A moment bootstrap for the attractive Hubbard model on a chain with four-rings and five sites per cell at n = 1

Spin-½ electrons move on an infinite one-dimensional lattice with sites A, B, C, D and E in each cell. Each cell's bonds, with the far end's cell offset in brackets, are of four types:
  α: A–C, B–D
  β: A–D
  γ: B–C
  δ: B–E, E–C(1)
Coordination numbers are 2 for A, D and E, and 3 for B and C.

  H = −Σ_bonds t T_ij + Σ_sites (U/2) q_i²,

with T_ij = Σ_σ (c†_iσ c_jσ + h.c.) and q_i = n_i − 1. Here t = 1 and U = −6. There is n = 1 electron per site, and e is the ground-state energy per site. Which families of operators raise the lower bound on e most?

Bounds on e are rounded outwards (lower ones down, upper ones up). Gaps and percentages come from the rounded bounds.

For any operators O_a, the matrix ⟨O_a† O_b⟩ is positive semidefinite. The expectation values (moments) of a ground state averaged over the symmetries of H, particle–hole included, obey this. So the least energy of all symmetric moments that do, and that have the given density, is a lower bound, which a sum of squares certifies. Sites are named by position, so B1 is site B of cell 1. The equations of motion
  [c↑(A0), H] = −6(n↓(A0) − ½) c↑(A0) − [c↑(C0) + c↑(D0)],
  [c↑(B0), H] = −6(n↓(B0) − ½) c↑(B0) − [c↑(C0) + c↑(D0) + c↑(E0)],
  [c↑(E0), H] = −[c↑(B0) + c↑(C1)] − 6(n↓(E0) − ½) c↑(E0)
suggest which O to try.

Positive density matrices on single bonds, kept throughout, give e ≥ −4.3302. At that optimum the amplitudes g = ⟨c†_i↑ c_j↑⟩ around site B have Σg² = 3 × 0.424² ≈ 0.539, above Pauli's limit ⟨n↑⟩(1 − ⟨n↑⟩) = 0.500 × 0.500 ≈ 0.250. Operators are taken from windows: those of radius 0 to 6, counted in bonds, around the site A0 hold 1, 3, 5, 7, 10, 14 and 17 sites. Taking as O every c_i and c†_i in the largest window gives −4.0054. That optimum has Σg² = 2 × 0.266² + 0.241² ≈ 0.200. The site is empty, spin up, spin down or doubly occupied with probabilities 0.4617, 0.0383, 0.0383 and 0.4617, for which Cauchy–Schwarz allows 0.0383(√0.4617 + √0.4617)² ≈ 0.071, so no state has these moments. Adding b_iσ = (2n_i,−σ − 1)c_iσ gives −3.5897. With windows of radius 0, 1, 2, 3, 5 and 6 this bound is −4.3302, −4.0771, −3.6564, −3.5931, −3.5897 and −3.5897.

Upper bounds come from trial states. Uncorrelated sites, filled at random so as to minimize just the on-site terms, have energy −3. A Hartree–Fock state in a doubled cell (densities that differ by up to 1.80 on equivalent sites) gives e ≤ −3.3771. Matrix-product states of bond dimension 16, 40 and 100 give e ≤ −3.4532, −3.4592 and −3.4595. A gap is the distance from a lower bound to −3.4595, relative to the energy −3 + 3.4595 = 0.4595 gained over the uncorrelated sites.

Each round now tries every remaining family and keeps the best. One-site operators fill the window of radius 3, and the others that of radius 2, which has 5 bonds. Here a pair i, j is a bond; a triple i, j, k is any three connected sites; l is two bonds from i; S is the spin. Adjoints and all spin components are included. The 3-site ρ is the density matrix of the sites A0 B0 D0, A0 B0 C0, B0 D0 E0, B0 C0 E0 and B0 E0 C1. A ground state also has ⟨[H, O]⟩ = 0, which is tried for number-conserving O of low degree whose equation needs no new moments. Each entry is the rise of the rounded lower bound, in percent of the distance 0.1302 from −3.5897 to the upper bound, and 0 stands for anything under 0.05.
family | new moments at first | round 1 | round 2 | round 3 | round 4 | round 5 | round 6
{n_i, n_i², S_i, c†_i c_j} | 73 | 0 | 0 | 8.5 | 0 | 0 | 0
{c_i c_i, c_i c_j} | 26 | 0 | 0 | 4.5 | 0 | 0 | 0
q_i c_j | 108 | 13.8 | 7.1 | 16.2 | kept | kept | kept
S_i c_j | 115 | 26.6 | kept | kept | kept | kept | kept
c†_i c_j c_j | 104 | 10.1 | 3.6 | 5.2 | 7.3 | kept | kept
S_i S_j | 16 | 0 | 0 | 0 | 0 | 0 | 0
c†_i c_j c_k | 440 | 6.2 | 18.4 | kept | kept | kept | kept
c_i c_j c_k | 57 | 0 | 0 | 10.7 | 0.8 | 0.2 | 0.3
c†_i c_l | 30 | 0 | 0 | 0 | 0 | 0 | 0
3-site ρ | 174 | 23.8 | 18.0 | 13.5 | 2.6 | 1.0 | 1.4
⟨[H, O]⟩ = 0 | 0 | 0 | 0.7 | 7.6 | 2.4 | 3.0 | kept
Once S_i c_j is in, the gain from c†_i c_j c_k grows from 6.2% to 18.4%. Once c†_i c_j c_k is in, the gain from c_i c_j c_k grows from 0% to 10.7%. Most of what 3-site ρ offered in round 3 is also supplied by q_i c_j. Most of what c_i c_j c_k offered in round 3 is also supplied by q_i c_j.

In the ladder each row adds to those above it. The last columns are some uncertified means at one optimum. Sums and limits use their unrounded values.
added | moments | largest matrix | seconds for this solve alone | lower bound | gap | q_i² on A and D | q_i² on B and C | T_ij on α | T_ij on γ | T_ij on δ | Σg² | its Cauchy–Schwarz limit
bonds only | 27 | 4 | <0.1 | −4.3302 | 189% | 0.765 | 0.765 | 1.696 | 1.696 | 1.696 | 0.539 | 0.180
c_i | 46 | 17 | <0.1 | −4.0054 | 119% | 0.937 | 0.923 | 0.966 | 1.063 | 1.063 | 0.200 | 0.071
b_i | 101 | 34 | <0.1 | −3.5897 | 28% | 0.899 | 0.862 | 0.749 | 0.668 | 0.853 | 0.108 | 0.119
S_i c_j | 216 | 44 | <0.1 | −3.5551 | 21% | 0.893 | 0.847 | 0.730 | 0.668 | 0.856 | 0.107 | 0.130
c†_i c_j c_k | 686 | 80 | 0.4 | −3.5312 | 16% | 0.900 | 0.858 | 0.657 | 0.615 | 0.882 | 0.099 | 0.122
q_i c_j | 796 | 90 | 0.3 | −3.5101 | 11% | 0.900 | 0.857 | 0.625 | 0.604 | 0.871 | 0.095 | 0.123
c†_i c_j c_j | 916 | 100 | 0.6 | −3.5006 | 8.9% | 0.899 | 0.856 | 0.622 | 0.587 | 0.853 | 0.091 | 0.123
⟨[H, O]⟩ = 0 | 916 | 100 | 0.6 | −3.4967 | 8.1% | 0.895 | 0.857 | 0.630 | 0.571 | 0.856 | 0.091 | 0.123
3-site ρ | 1007 | 100 | 0.7 | −3.4949 | 7.7% | 0.895 | 0.857 | 0.627 | 0.574 | 0.851 | 0.091 | 0.123
all the others at once | 1062 | 100 | 0.8 | −3.4946 | 7.6% | 0.894 | 0.857 | 0.623 | 0.578 | 0.852 | 0.090 | 0.123
A spin with three neighbours has Σ_j S_i·S_j ≥ −1.25. In the row 'c_i', site B holds a spin with probability 0.077, which allows −0.096, yet the sum is −0.162. The later rows respect this to 0.01 at that site.

From the bound −3.4949 after round 6, leaving out c_i costs 0.0286; b_i costs 0.0178; q_i c_j costs 0.0096; c†_i c_j c_j costs 0.0094; c†_i c_j c_k costs 0.0068; S_i c_j costs 0.0059; ⟨[H, O]⟩ = 0 costs 0.0044; 3-site ρ costs 0.0018.

The gap 0.0351 of the best bound splits among the terms of H by the difference of their uncertified means:
term | coefficient per site | mean in the bound | in the best trial state | part of the gap
q_i² on A and D | −1.2 | 0.8944 | 0.8965 | −0.003
q_i² on B and C | −1.2 | 0.8569 | 0.8648 | −0.009
q_i² on E | −0.6 | 0.8722 | 0.8833 | −0.007
T_ij on α bonds | −0.4 | 0.6226 | 0.6088 | 0.006
T_ij on β bonds | −0.2 | 0.8209 | 0.8017 | 0.004
T_ij on γ bonds | −0.2 | 0.5782 | 0.5483 | 0.006
T_ij on δ bonds | −0.4 | 0.8518 | 0.7561 | 0.038

Result: −3.4946 ≤ e ≤ −3.4595, a gap of 7.6%. The best mean-field energy found, −3.3771, is too high by 0.0824 to 0.1175.